Delsarte–Yudin and Cohn–Woo three-point bounds for 36 particles on the sphere S⁴ with the Yukawa repulsion exp(−1.5r)/r

N = 36 classical particles lie on the unit sphere in ℝ⁵, and r is the chord between two. The energy E sums exp(−1.5r)/r over all 630 pairs, and E₀ is its minimum.

Bounds are rounded outwards (lower ones down, upper ones up). The percentages that pairs and triples leave or close come from the printed bounds, and shares of the slack are rounded so that they add up.

Write exp(−1.5r)/r as f(t), with t = x·y = 1 − r²/2. The zonal polynomials of S⁴ are P₁ = t, P₂ = (5t² − 1)/4, P₃ = (7t³ − 3t)/4, P₄ = (21t⁴ − 14t² + 1)/8, P₅ = (33t⁵ − 30t³ + 5t)/8, P₆ = (429t⁶ − 495t⁴ + 135t² − 5)/64, … By the addition theorem, each structure factor S_k = 1 + (1/18) Σ_pairs P_k(t) is a sum of squares. For h = Σ c_k P_k,
E = 648 c₀ − 18 h(1) + Σ_pairs (f − h) + 18 Σ_(k≥1) c_k S_k,
so E₀ ≥ 648 c₀ − 18 h(1) if h ≤ f and c₁, c₂, … ≥ 0.

Where should h touch f? The uniform moments are ⟨t^j⟩ = 0, 1/5, 0, 3/35, 0, 1/21, … If S₁ to S_m vanished, a particle's 35 partners would have Σ t^j = 36⟨t^j⟩ − 1 = −1, 31/5, −1, 73/35, −1, 5/7, … up to j = m. Rule m, the Gauss or Radau quadrature for these sums, puts w partners at each root t of a polynomial. As f's derivatives are nonnegative, its Hermite interpolant there is an h ≤ f. Each has c_k ≥ 0, and proves E₀ ≥ 18 Σ w f. The last column is the rule's own 1 + Σ w P_(m+1)(t), which no real configuration can make negative. All entries are calculated from the unrounded t and w.
m | polynomial | t (w) | f(t) | lower bound | S_(m+1)
1 | 35t + 1 | −1/35 (35) | 0.08110 | 51.0 | −7.7
2 | (t + 1)(85t − 13) | −1 (5.51), 0.153 (29.49) | 0.02489, 0.1090 | 60.35 | −7.7
3 | 75t² + 10t − 13 | −0.488 (15.92), 0.355 (19.08) | 0.04357, 0.1602 | 67.52 | −2.3
4 | (t + 1)(91t² − 6t − 13) | −1 (1.37), −0.346 (17.79), 0.412 (15.84) | 0.02489, 0.05199, 0.1814 | 68.995 | −1.1
5 | 56t³ + 35t² − 14t − 5 | −0.798 (3.71), −0.259 (16.73), 0.432 (14.56) | 0.03067, 0.05831, 0.1897 | 69.322 | 2.3
At m = 6, the rule has a root outside (−1, 1). Rule 5 has S₇ = 3.1, S₈ = −0.53, S₉ = −0.037, S₁₀ = 1.6, S₁₁ = 1.1. Imposing S_k ≥ 0 up to k = 20 gives 69.345.

For an explicit h of degree 5, round the nodes to −0.8, −0.8, −0.3, −0.3, 0.4, 0.4 (doubled where h is tangent). Calculated unrounded and shown to 6 decimals, f's divided differences are
order 0: 0.030607, 0.030607, 0.05522, 0.05522, 0.176519, 0.176519
order 1: 0.032699, 0.049225, 0.072607, 0.173284, 0.388807
order 2: 0.033052, 0.046764, 0.143824, 0.30789
order 3: 0.027425, 0.080883, 0.23438
order 4: 0.044548, 0.127914
order 5: 0.069471
h = 0.030607 + 0.032699(t + 0.8) + 0.033052(t + 0.8)² + 0.027425(t + 0.8)²(t + 0.3) + 0.044548(t + 0.8)²(t + 0.3)² + 0.069471(t + 0.8)²(t + 0.3)²(t − 0.4)
= 0.084151 + 0.129149t + 0.150164t² + 0.181703t³ + 0.169597t⁴ + 0.069471t⁵
= 0.128721 + 0.223563 P₁ + 0.210583 P₂ + 0.139919 P₃ + 0.064608 P₄ + 0.016842 P₅.
Here f − h = (t + 0.8)²(t + 0.3)²(t − 0.4)² f⁽⁶⁾(ξ)/720 ≥ 0, h(1) = 0.784236 and E₀ ≥ 69.29.

Could real particles follow rule 5? Call its shells A, B, C. The polynomials ℓ_a = Σ ℓ_ak P_k that are 1 on shell a and 0 on the others are 0.1329 − 0.261 P₁ + 1.2063 P₂, 0.3887 − 0.9826 P₁ − 2.1475 P₂, 0.4784 + 1.2436 P₁ + 0.9412 P₂. Sums of their products would be uniform averages, so a pair in shell c, at t, would carry 36 Σ ℓ_ak ℓ_bk P_k(t)/n_k − ℓ_a(1)δ_bc − ℓ_b(1)δ_ac triangles with the other sides a and b, where n_k = 1, 5, 14 counts harmonics. The table uses the unrounded t and ℓ, and takes each triangle on one of its sides.
ab on c | Gram determinant | count
AA on A | −1.927 | 0.132
AB on A | −0.671 | −0.511
AC on A | 0.09 | 3.085
BB on A | 0.122 | 6.367
BC on A | 0.288 | 10.877
CC on A | −0.308 | 0.598
BB on B | 0.764 | 7.15
BC on B | 0.737 | 7.173
CC on B | 0.463 | 4.979
CC on C | 0.601 | 7.687
The count is negative for AB on A. The count is positive, although a negative determinant forbids the triangle, for AA on A and CC on A.

For three distinct particles x, y, z let u = x·y, v = x·z, p = y·z − uv and q = (1 − u²)(1 − v²). The zonal polynomials of the azimuths about x become Q₀ = 1, Q₁ = p, Q₂ = (4p² − q)/3, Q₃ = 2p³ − pq, Q₄ = (16p⁴ − 12p²q + q²)/5, Q₅ = (16p⁵ − 16p³q + 3pq²)/3, … Averaged over triples, M_k[i, j] = 34⟨u^i v^j Q_k⟩ + ⟨u^(i+j) (1 − u²)^k⟩ is positive semidefinite, by the same addition theorem, and the Gram determinant requires q ≥ p². A semidefinite program adds this up to total degree D, and interval arithmetic verifies its bound.
D | moments | nearest shells t (w) with w > 0.06, uncertified | lower bound | seconds
10 | 66 | …, −0.89 (1.6), −0.51 (6.7), −0.18 (12.5), 0.44 (14), 0.59 (0.1) | 69.387 | 0.7
12 | 101 | …, −0.55 (5.4), −0.22 (12.7), 0.05 (1.5), 0.43 (13.2), 0.53 (0.7) | 69.432 | 0.6
14 | 146 | …, −0.57 (3.2), −0.38 (6.8), −0.13 (9.2), 0.34 (2.7), 0.45 (11.4) | 69.450 | 9.7
16 | 203 | …, −0.47 (7.1), −0.21 (7.5), −0.05 (4.4), 0.41 (8.1), 0.48 (5.7) | 69.477 | 29

The best of 1000 numerical descents has, numerically, 2 kinds of site (24 + 12), with t from −1 to 0.566. Its verified energy gives 69.477 ≤ E₀ ≤ 69.614. Random positions average 92.54, so the correlation energy (the amount that the upper bound saves) is 22.93. Pairs alone leave 1.2% of the correlation energy. Triples close 15.6% of that at D = 10, 32.3% at D = 12, 39.0% at D = 14 and 49.1% at D = 16, leaving 0.60%.

At D = 12 the gain over pairs (uncertified) falls to 88% without M₀, 10% without M₁, 44% without M₂ and 70% without M₃. It stays above 95% without any one of q ≥ p², M₄ and M₅. These tests don't cover the other constraints. At D = 16, S₁ to S₉ are 0, 0.00073, 0, 0.0023, 0.11, 2.6, 1.7, 0.72, 0.19 in the relaxed optimum (where 0 means under 10⁻⁴) and 0, 3.1×10⁻⁵, 0, 0.024, 0, 3.5, 0, 1.9, 0 in the trial. On the trial, the certificate's slack comes from penalized triangles (34%), M₄ (26%), M₂ (15%), M₃ (14%), M₅ (7%) and smaller terms (4%). No pair's slack can exceed the gap, so interval bounds on it show that a ground state has every r ≥ 0.35.